Quantum Max Cut on a graph with 7 vertices and 10 edges

On 7 qubits, hᵢⱼ = (1 − SWAPᵢⱼ)/2 projects on a singlet. Bound the top eigenvalue λ of Σ hᵢⱼ over the 10 edges 1–2, 2–3, 2–4, 2–7, 3–4, 3–5, 4–5, 5–6, 5–7, 6–7.

Bounds are rounded outwards (lower ones down, upper ones up). Percentages come from the printed bounds, and the share of λ that the matching achieves is rounded down.

Any state's score bounds λ from below. A maximum cut, {1,3,4,6,7} | {2,5}, misses 3–4, 6–7, and scores 8/2 as a product state. Singlets on the matching 2–7, 3–4, 5–6 leave 1/4 on the other edges, and score 3 + 7/4 = 4.75.

From above, a star of d edges has Σh ≤ (d+1)/2, so the positive parts of 2⟨h⟩ − 1 form a fractional matching. Its dual, yᵢ + yⱼ ≥ 1 with y = 1 on {2} and 1/2 on {3…7} (0 elsewhere), gives λ ≤ (10 + 3.5)/2 = 6.75.

Squares of Hermitian operators are nonnegative, and expand by h² = h and {hᵢⱼ, hᵢₖ} = (hᵢⱼ + hᵢₖ − hⱼₖ)/2.
  (5 − 2(h₁₂ + h₂₃ + h₂₄ + h₂₇))² = 25 − 10(h₁₂ + h₂₃ + h₂₄ + h₂₇) − 2(h₁₃ + h₁₄ + h₁₇ + h₃₄ + h₃₇ + h₄₇), weight 3
  (3 − 2(h₃₄ + h₃₅ + h₄₅))² = 9 − 6(h₃₄ + h₃₅ + h₄₅), weight 5
  (3 − 2(h₅₆ + h₅₇ + h₆₇))² = 9 − 6(h₅₆ + h₅₇ + h₆₇), weight 5
The weighted sum is ≥ 0, with constant 3×25 + 5×9 + 5×9 = 165. Dropping non-edges, each coefficient of −h should reach 30:
  1–2: 3×10 = 30
  2–3, 2–4: 3×10 = 30
  2–7: 3×10 = 30
  3–4: 3×2 + 5×6 = 36
  3–5, 4–5: 5×6 = 30
  5–6: 5×6 = 30
  5–7: 5×6 = 30
  6–7: 5×6 = 30
So λ ≤ 165/30 = 5.5.

Diagonalization certifies 5.30468 ≤ λ ≤ 5.30469. Measured from the lower end, the stars are 27% off and these squares 3.7%. At level k of a hierarchy, a semidefinite program finds the best sum of squares of degree-k polynomials in Paulis or swaps:
  Pauli level 1 (16 moments): λ ≤ 7.2477, 37% off
  swap level 1 (81 moments): λ ≤ 5.3317, 0.51% off
  Pauli level 2 (81 moments): λ ≤ 5.3158, 0.21% off
  swap level 2 (141 moments, 0.6 s): λ ≤ 5.30469, <0.001% off

Uncertified ⟨h⟩ at swap level 1 (in brackets, the top eigenstate), for one edge of each symmetry class: 0.67 (0.65) on 1–2, 0.60 (0.63) on 2–3, 0.51 (0.47) on 2–7, 0.08 (0.00) on 3–4, 0.71 (0.74) on 3–5, 0.22 (0.13) on 5–6, 0.40 (0.39) on 5–7, 0.84 (0.93) on 6–7.

Total spin 7/2 scores 0. For each lower total spin S, the top eigenvalue, and its bound from swap level 1 with ⟨hS²⟩ = S(S+1)⟨h⟩ imposed:
  S = 5/2, irrep [6,1], dimension 7 − 1 = 6: x/2 ≈ 2.928, where x³ − 10x² + 27x − 16 = 0; bound 2.928
  S = 3/2, irrep [5,2], dimension 21 − 7 = 14: 4.995; bound 5.005
  S = 1/2, irrep [4,3], dimension 35 − 21 = 14: 5.305; bound 5.318
Only S = 1/2 has a bound reaching λ.

By the printed squares alone, the matching achieves 4.75/5.5 ≥ 86.3% of λ.